Projector identities for a valence-bond solid on a graph of five sites and five bonds

H is a sum over bonds i–j of polynomials in x = Sᵢ·Sⱼ (ħ = 1). Enclose its lowest eigenvalue E₀ for
  (a) spins 1, 1, 2, 2, 1, with x² + 3x on 1–2; x² + 5x on 1–3, 2–3; x³ + 14x² + 63x on 3–4; x on 4–5
  (b) spins 1, 1, 3/2, 1, 1/2, with x² + 2x on 1–2; 2x² + 6x on 1–3, 2–3; 2x² + 8x on 3–4; x on 4–5
  (c) spins 1, 1, 2, 3/2, 1/2, with x² + 5x on 1–2; x² + 4x on 1–3, 2–3; 2x² + 17x on 3–4; 4x on 4–5
  (d) spins 1, 1, 3/2, 1, 1/2, with x² + 3x on 1–2; 2x² + 9x on 1–3, 2–3; 2x² + 8x on 3–4; x on 4–5

Bounds are rounded outwards (lower ones down, upper ones up). Percentages come from the rounded numbers as printed.

(a) On a bond of total spin S, x = [S(S+1) − sᵢ(sᵢ+1) − sⱼ(sⱼ+1)]/2, which gives each term's whole spectrum:
bonds | S | x | term
1–2 | 0, 1, 2 | −2, −1, 1 | −2, −2, 4
1–3, 2–3 | 1, 2, 3 | −3, −1, 2 | −6, −4, 14
3–4 | 0, 1, 2, 3, 4 | −6, −5, −3, 0, 4 | −90, −90, −90, 0, 540
4–5 | 1, 2, 3 | −3, −1, 2 | −3, −1, 2
The least values give E₀ ≥ −2 + 2·(−6) − 90 − 3 = −107.

Following Affleck, Kennedy, Lieb and Tasaki, split each spin s into 2s spins ½, put m singlets on each bond, and symmetrize each site. A bond then has S ≤ sᵢ + sⱼ − m. Expanding this state in coherent states shows that its ⟨x⟩ is (sᵢ + 1)(sⱼ + 1) times the mean of Ωᵢ·Ωⱼ for unit vectors with the weight Π(1 − Ωᵢ·Ωⱼ)ᵐ. On a bond in no loop, that mean is −m/(m + 2). On a loop of L single bonds it is (u + uᴸ⁻¹)/(1 + 3uᴸ), with u = −1/3. In the valence-bond state,
  1–2: m = 1 and S ≤ 1, so (x + 2)(x + 1) = x² + 3x + 2 vanishes and the term is −2
  1–3, 2–3: m = 1 and S ≤ 2, so (x + 3)(x + 1) = x² + 4x + 3 vanishes and the term is −3 + x, with ⟨x⟩ = 2·3·(−1/4) = −3/2
  3–4: m = 2 and S ≤ 2, so (x + 6)(x + 5)(x + 3) = x³ + 14x² + 63x + 90 vanishes and the term is −90
  4–5: m = 2 and S ≤ 1, so x = −3 and the term is −3
This gives ⟨H⟩ = −2 + 2·(−9/2) − 90 − 3 = −104.

Hence −107 ≤ E₀ ≤ −104, a gap of 30% of the combined range of the leftover multiples of x (10). Numerically (uncertified) E₀ ≈ −104.0000, so the lower bound has all of the slack.

(b) The spectra are
bonds | S | x | term
1–2 | 0, 1, 2 | −2, −1, 1 | 0, −1, 3
1–3, 2–3 | 1/2, 3/2, 5/2 | −5/2, −1, 3/2 | −5/2, −4, 27/2
3–4 | 1/2, 3/2, 5/2 | −5/2, −1, 3/2 | −15/2, −6, 33/2
4–5 | 1/2, 3/2 | −1, 1/2 | −1, 1/2
The least values give E₀ ≥ −1 + 2·(−4) − 15/2 − 1 = −35/2 = −17.5.

In the valence-bond state,
  1–2: m = 1 and S ≤ 1, so (x + 2)(x + 1) = x² + 3x + 2 vanishes and the term is −2 − x, with ⟨x⟩ = 2·2·(−1/4) = −1
  1–3, 2–3: m = 1 and S ≤ 3/2, so (2x + 5)(x + 1) = 2x² + 7x + 5 vanishes and the term is −5 − x, with ⟨x⟩ = 2·(5/2)·(−1/4) = −5/4
  3–4: m = 1 and S ≤ 3/2, so (2x + 5)(x + 1) = 2x² + 7x + 5 vanishes and the term is −5 + x, with ⟨x⟩ = 2·(5/2)·(−1/3) = −5/3
  4–5: m = 1 and S ≤ 1/2, so x = −1 and the term is −1
This gives ⟨H⟩ = −1 + 2·(−15/4) − 20/3 − 1 = −97/6 ≤ −16.1666.

Hence −17.5 ≤ E₀ ≤ −16.1666, a gap of 8.9% of the combined range of the leftover multiples of x (15). Numerically E₀ ≈ −16.1978, so the lower bound has 98% of the slack.

(c) The spectra are
bonds | S | x | term
1–2 | 0, 1, 2 | −2, −1, 1 | −6, −4, 6
1–3, 2–3 | 1, 2, 3 | −3, −1, 2 | −3, −3, 12
3–4 | 1/2, 3/2, 5/2, 7/2 | −9/2, −3, −1/2, 3 | −36, −33, −8, 69
4–5 | 1, 2 | −5/4, 3/4 | −5, 3
The least values give E₀ ≥ −6 + 2·(−3) − 36 − 5 = −53.

In the valence-bond state,
  1–2: m = 1 and S ≤ 1, so (x + 2)(x + 1) = x² + 3x + 2 vanishes and the term is −2 + 2x, with ⟨x⟩ = 2·2·(−1/4) = −1
  1–3, 2–3: m = 1 and S ≤ 2, so (x + 3)(x + 1) = x² + 4x + 3 vanishes and the term is −3
  3–4: m = 2 and S ≤ 3/2, so (2x + 9)(x + 3) = 2x² + 15x + 27 vanishes and the term is −27 + 2x, with ⟨x⟩ = (5/2)·3·(−1/2) = −15/4
  4–5: m = 1 and S ≤ 1, so x = −5/4 and the term is −5
This gives ⟨H⟩ = −4 + 2·(−3) − 69/2 − 5 = −99/2 = −49.5.

Hence −53 ≤ E₀ ≤ −49.5, a gap of 17% of the combined range of the leftover multiples of x (21). Numerically E₀ ≈ −49.6018, so the lower bound has 97% of the slack.

(d) The spectra are
bonds | S | x | term
1–2 | 0, 1, 2 | −2, −1, 1 | −2, −2, 4
1–3, 2–3 | 1/2, 3/2, 5/2 | −5/2, −1, 3/2 | −10, −7, 18
3–4 | 1/2, 3/2, 5/2 | −5/2, −1, 3/2 | −15/2, −6, 33/2
4–5 | 1/2, 3/2 | −1, 1/2 | −1, 1/2
The least values give E₀ ≥ −2 + 2·(−10) − 15/2 − 1 = −61/2 = −30.5.

In the valence-bond state,
  1–2: m = 1 and S ≤ 1, so (x + 2)(x + 1) = x² + 3x + 2 vanishes and the term is −2
  1–3, 2–3: m = 1 and S ≤ 3/2, so (2x + 5)(x + 1) = 2x² + 7x + 5 vanishes and the term is −5 + 2x, with ⟨x⟩ = 2·(5/2)·(−1/4) = −5/4
  3–4: m = 1 and S ≤ 3/2, so (2x + 5)(x + 1) = 2x² + 7x + 5 vanishes and the term is −5 + x, with ⟨x⟩ = 2·(5/2)·(−1/3) = −5/3
  4–5: m = 1 and S ≤ 1/2, so x = −1 and the term is −1
This gives ⟨H⟩ = −2 + 2·(−15/2) − 20/3 − 1 = −74/3 ≤ −24.6666.

Hence −30.5 ≤ E₀ ≤ −24.6666, a gap of 29% of the combined range of the leftover multiples of x (20). Numerically E₀ ≈ −24.6915, so the lower bound has over 99% of the slack.